Kerr modes with pair hopping on an infinite decorated chain of three sites per cell

The a are boson annihilation operators, with no limit on the numbers n = a†a. H is the sum of h over all shifts of the site numbers by multiples of 3. Enclose the ground-state energy per cell, e₀, for
  (a) h = a₁†a₁ − 2a₂†a₂ + a₃†a₃ + 10a₁†²a₁² + 10a₂†²a₂² + 11a₃†²a₃² − (12a₁² + 4a₂² + 12a₃² + a₂†²a₁² + a₃†²a₂² + 2a₆†²a₂² + a₄†²a₃² + 2a₅†²a₃² + h.c.)
  (b) h = −4a₁†a₁ − 4a₂†a₂ − 8a₃†a₃ + 9a₁†²a₁² + 10a₂†²a₂² + 10a₃†²a₃² − (8a₁² + 6a₂² + 6a₃² + 2a₂†²a₁² + a₃†²a₂² + a₆†²a₂² + 2a₄†²a₃² + a₅†²a₃² + h.c.)
  (c) h = −8a₁†a₁ + 9a₁†²a₁² + 11a₂†²a₂² + 9a₃†²a₃² − (3a₁² + 3a₂² + 8a₃² + a₂†²a₁² + a₃†²a₂² + 2a₆†²a₂² + 2a₄†²a₃² + 2a₅†²a₃² + h.c.)
  (d) h = a₁†a₁ + a₂†a₂ + 9a₁†²a₁² + 9a₂†²a₂² + 9a₃†²a₃² − (8a₁² + 3a₂² + 8a₃² + a₂†²a₁² + a₃†²a₂² + 2a₆†²a₂² + a₄†²a₃² + a₅†²a₃² + h.c.)

Bounds are rounded outwards (lower ones down, upper ones up). Percentages come from the rounded numbers as printed.

(a) With |A|² = A†A, put each term that changes the n's into a square:
  (1/6)|3a₁² − 2a₂²|² = (3/2)a₁†²a₁² + (2/3)a₂†²a₂² − (a₂†²a₁² + h.c.)
  |a₂² − a₃²|² = a₂†²a₂² + a₃†²a₃² − (a₃†²a₂² + h.c.)
  (1/10)|5a₂² − 4a₆²|² = (5/2)a₂†²a₂² + (8/5)a₆†²a₆² − (2a₆†²a₂² + h.c.)
  (1/20)|4a₃² − 5a₄²|² = (4/5)a₃†²a₃² + (5/4)a₄†²a₄² − (a₄†²a₃² + h.c.)
  (1/10)|4a₃² − 5a₅²|² = (8/5)a₃†²a₃² + (5/2)a₅†²a₅² − (2a₅†²a₃² + h.c.)
  (4/5)|−5 + 3a₁²|² = 20 + (36/5)a₁†²a₁² − (12a₁² + h.c.)
  (2/3)|−3 + 2a₂²|² = 6 + (8/3)a₂†²a₂² − (4a₂² + h.c.)
  6|−2 + a₃²|² = 24 + 6a₃†²a₃² − (12a₃² + h.c.)
Since a†²a² = n(n − 1), what is left, up to shifts, is −50 and a function of each whole number n:
  (1/20)n₁(n₁ − 1) + n₁ ≥ 0, at n₁ = 0
  (2/3)n₂(n₂ − 1) − 2n₂ ≥ −8/3, at n₂ = 2
  n₃ ≥ 0, at n₃ = 0
The squares are nonnegative, so adding all this gives e₀ ≥ −158/3 ≥ −52.6667.

For an upper bound, take coherent states with α = (1.2, 1.2, 1.4) in every cell, which replace each a and a† by its α. Then ⟨h⟩ = 1.44 − 2·1.44 + 1.96 + 10·2.0736 + 10·2.0736 + 11·3.8416 − 24·1.44 − 8·1.44 − 24·1.96 − 2·2.0736 − 2·2.8224 − 4·2.8224 − 2·2.8224 − 4·2.8224 = −46.8864.

Hence −52.6667 ≤ e₀ ≤ −46.8864, a gap of 12% of the trial energy's depth below the vacuum (at 0).

(b) Take
  2|a₁² − a₂²|² = 2a₁†²a₁² + 2a₂†²a₂² − (2a₂†²a₁² + h.c.)
  |a₂² − a₃²|² = a₂†²a₂² + a₃†²a₃² − (a₃†²a₂² + h.c.)
  |a₂² − a₆²|² = a₂†²a₂² + a₆†²a₆² − (a₆†²a₂² + h.c.)
  2|a₃² − a₄²|² = 2a₃†²a₃² + 2a₄†²a₄² − (2a₄†²a₃² + h.c.)
  |a₃² − a₅²|² = a₃†²a₃² + a₅†²a₅² − (a₅†²a₃² + h.c.)
  4|−2 + a₁²|² = 16 + 4a₁†²a₁² − (8a₁² + h.c.)
  |−3 + 2a₂²|² = 9 + 4a₂†²a₂² − (6a₂² + h.c.)
  3|−2 + a₃²|² = 12 + 3a₃†²a₃² − (6a₃² + h.c.)
What is left, up to shifts, is −37 and
  n₁(n₁ − 1) − 4n₁ ≥ −6, at n₁ = 2
  n₂(n₂ − 1) − 4n₂ ≥ −6, at n₂ = 2
  2n₃(n₃ − 1) − 8n₃ ≥ −12, at n₃ = 2
So e₀ ≥ −61.

For an upper bound, take coherent states with α = (1.4, 1.4, 1.4) in every cell. Then ⟨h⟩ = −4·1.96 − 4·1.96 − 8·1.96 + 9·3.8416 + 10·3.8416 + 10·3.8416 − 16·1.96 − 12·1.96 − 12·1.96 − 4·3.8416 − 2·3.8416 − 2·3.8416 − 4·3.8416 − 2·3.8416 = −52.136.

Hence −61 ≤ e₀ ≤ −52.136, a gap of 17% of the trial energy's depth below the vacuum (at 0).

(c) Take
  |a₁² − a₂²|² = a₁†²a₁² + a₂†²a₂² − (a₂†²a₁² + h.c.)
  (1/6)|3a₂² − 2a₃²|² = (3/2)a₂†²a₂² + (2/3)a₃†²a₃² − (a₃†²a₂² + h.c.)
  (1/3)|3a₂² − 2a₆²|² = 3a₂†²a₂² + (4/3)a₆†²a₆² − (2a₆†²a₂² + h.c.)
  (1/10)|4a₃² − 5a₄²|² = (8/5)a₃†²a₃² + (5/2)a₄†²a₄² − (2a₄†²a₃² + h.c.)
  (1/3)|2a₃² − 3a₅²|² = (4/3)a₃†²a₃² + 3a₅†²a₅² − (2a₅†²a₃² + h.c.)
  (1/2)|−3 + 2a₁²|² = 9/2 + 2a₁†²a₁² − (3a₁² + h.c.)
  (3/20)|−5 + 4a₂²|² = 15/4 + (12/5)a₂†²a₂² − (3a₂² + h.c.)
  4|−2 + a₃²|² = 16 + 4a₃†²a₃² − (8a₃² + h.c.)
What is left, up to shifts, is −97/4 and
  (7/2)n₁(n₁ − 1) − 8n₁ ≥ −9, at n₁ = 2
  (1/10)n₂(n₂ − 1) ≥ 0, at n₂ = 0
  (1/15)n₃(n₃ − 1) ≥ 0, at n₃ = 0
So e₀ ≥ −133/4 = −33.25.

For an upper bound, take coherent states with α = (1.2, 1.2, 1.4) in every cell. Then ⟨h⟩ = −8·1.44 + 9·2.0736 + 11·2.0736 + 9·3.8416 − 6·1.44 − 6·1.44 − 16·1.96 − 2·2.0736 − 2·2.8224 − 4·2.8224 − 4·2.8224 − 4·2.8224 = −27.7744.

Hence −33.25 ≤ e₀ ≤ −27.7744, a gap of 20% of the trial energy's depth below the vacuum (at 0).

(d) Take
  (1/6)|3a₁² − 2a₂²|² = (3/2)a₁†²a₁² + (2/3)a₂†²a₂² − (a₂†²a₁² + h.c.)
  |a₂² − a₃²|² = a₂†²a₂² + a₃†²a₃² − (a₃†²a₂² + h.c.)
  (1/3)|3a₂² − 2a₆²|² = 3a₂†²a₂² + (4/3)a₆†²a₆² − (2a₆†²a₂² + h.c.)
  |a₃² − a₄²|² = a₃†²a₃² + a₄†²a₄² − (a₄†²a₃² + h.c.)
  (1/12)|3a₃² − 4a₅²|² = (3/4)a₃†²a₃² + (4/3)a₅†²a₅² − (a₅†²a₃² + h.c.)
  (2/5)|−5 + 4a₁²|² = 10 + (32/5)a₁†²a₁² − (8a₁² + h.c.)
  3|−1 + a₂²|² = 3 + 3a₂†²a₂² − (3a₂² + h.c.)
  (8/15)|−5 + 3a₃²|² = 40/3 + (24/5)a₃†²a₃² − (8a₃² + h.c.)
What is left, up to shifts, is −79/3 and
  (1/10)n₁(n₁ − 1) + n₁ ≥ 0, at n₁ = 0
  n₂ ≥ 0, at n₂ = 0
  (7/60)n₃(n₃ − 1) ≥ 0, at n₃ = 0
So e₀ ≥ −79/3 ≥ −26.3334.

For an upper bound, take coherent states with α = (1, 1, 1.2) in every cell. Then ⟨h⟩ = 1 + 1 + 9 + 9 + 9·2.0736 − 16 − 6 − 16·1.44 − 2 − 2·1.44 − 4·1.44 − 2·1.44 − 2·1.44 = −22.7776.

Hence −26.3334 ≤ e₀ ≤ −22.7776, a gap of 16% of the trial energy's depth below the vacuum (at 0).